Temple's bound with a proved gap for the heptatrienyl radical in the Hubbard model

The molecule is C₇H₉, with the SMILES [CH2]C=CC=CC=C. Its seven carbons, numbered in that order, have one π orbital each, and the six bonds are 1–2–…–7. The Hamiltonian is H = −t Σ hᵢⱼ + U Σ nᵢ↑nᵢ↓, where hᵢⱼ = Σσ (c†ᵢσ cⱼσ + h.c.) hops along a bond. Here t = 1 and U = 1, so energies are in units of t.

With seven π electrons and total spin 1/2, this finite lattice model has 784 multiplets, with energies E₀ ≤ E₁ ≤ …. We bound E₀ from both sides, using only products of the Hamiltonian with vectors.

Bounds are rounded outwards: lower ones (including Temple's ρ) down, and upper ones (the mean energies) up. Differences and percentages come from the printed numbers.

Temple's inequality says that a state with mean energy m and variance σ² gives E₀ ≥ m − σ²/(ρ − m), provided that m < ρ ≤ E₁. It follows from ⟨(H − E₀)(H − ρ)⟩ ≥ 0. A Ritz value for E₁ is an upper bound, so it can't serve as ρ. But the repulsion is positive, so no level Eⱼ falls as U grows, and at U = 0 all are known. The Hückel levels are ±1.8478, ±1.4142, ±0.7654 and 0. Listing their occupations from the lowest up, the free doublets begin:

level | occupations | energy
E₀ | 2221 | −8.0548
E₁–E₂ | 22201, 2212 | −7.2894
E₃–E₄ | 222001, 2122 | −6.6406
E₅–E₆ | 22111 | −6.5240
E₇–E₈ | 2220001, 1222 | −6.2070
E₉–E₁₂ | 221101, 21211 | −5.8752

The free E₁ gives ρ = −7.290, but at U = 1 the best trial state has m = −6.512216, which is above it. So start from E₉ ≥ −5.876 and raise U in steps, with the start and the steps planned from the numerical low spectrum up to the final U. Eⱼ ≥ x means that at most j levels lie below x, so finding i of them in a window under x leaves at most j − i below the window, there and at all larger U. Residuals verify each value to 10⁻⁴ (0.01 s in all, without the planning).

U | known | eigenvalues found below that | conclusion
0.15 | E₉ ≥ −5.876 | −5.9291, −5.9686 | E₇ ≥ −5.969
0.25 | E₇ ≥ −5.969 | −6.0603, −6.0907, −6.1809, −6.2492 | E₃ ≥ −6.250
0.55 | E₃ ≥ −6.250 | −6.2886 | E₂ ≥ −6.289
0.65 | E₂ ≥ −6.289 | −6.29995 | E₁ ≥ −6.301

So ρ = −6.301 is valid at U = 1, whereas such a chain from E₅ or E₇ is estimated to end near −6.74 or −6.59. The trial states are Lanczos vectors grown from the free ground doublet, which has Σ⟨nᵢ↑nᵢ↓⟩ = 4×0.2344 + 3×0.2500 = 1.6876, and so m ≈ −8.0548 + 1×1.6876. The tridiagonal matrix begins with −6.37, −1.56, −0.69, 1.40, 1.44 on its diagonal and 0.78, 1.74, 3.12, 3.53 beside it. Lehmann's bound is Temple's for the vector of the same Krylov space that makes it highest. Widths are shares of the 0.145 that m gains in all.

Lanczos steps | m ≥ E₀ | σ² | ρ − m | Temple | width | Lehmann | width
0 | −6.367 | 0.613 | 0.066 | −15.7 | 6437% | −15.7 | 6437%
1 | −6.491 | 0.0745 | 0.190 | −6.89 | 275% | −6.85 | 248%
2 | −6.5056 | 0.0264 | 0.2046 | −6.64 | 93% | −6.598 | 64%
3 | −6.510 | 0.00895 | 0.209 | −6.553 | 30% | −6.539 | 20%
4 | −6.5115 | 0.00378 | 0.2105 | −6.530 | 13% | −6.523 | 7.9%
6 | −6.51217 | 0.000294 | 0.21117 | −6.5136 | 0.99% | −6.51315 | 0.68%
8 | −6.512216 | 0.000011 | 0.211216 | −6.512269 | 0.037% | −6.512258 | 0.029%

Taking E₀ ≈ −6.512216, after two steps the upper bound is off by 0.0066 and Temple's by 0.13. The inequality allows the admixed states to sit at ρ, 0.211 above E₀, while their typical excitation energy σ²/(m − E₀) is 0.0264/0.0066 ≈ 4.0. The numerical E₁ ≈ −5.823 in place of ρ would narrow Temple's last bracket by a factor of 3.26. Temple's last bound is −6.512269, and Lehmann's best gives −6.512258 ≤ E₀ ≤ −6.512216. This doublet is nondegenerate, with the next at least 0.211216 higher.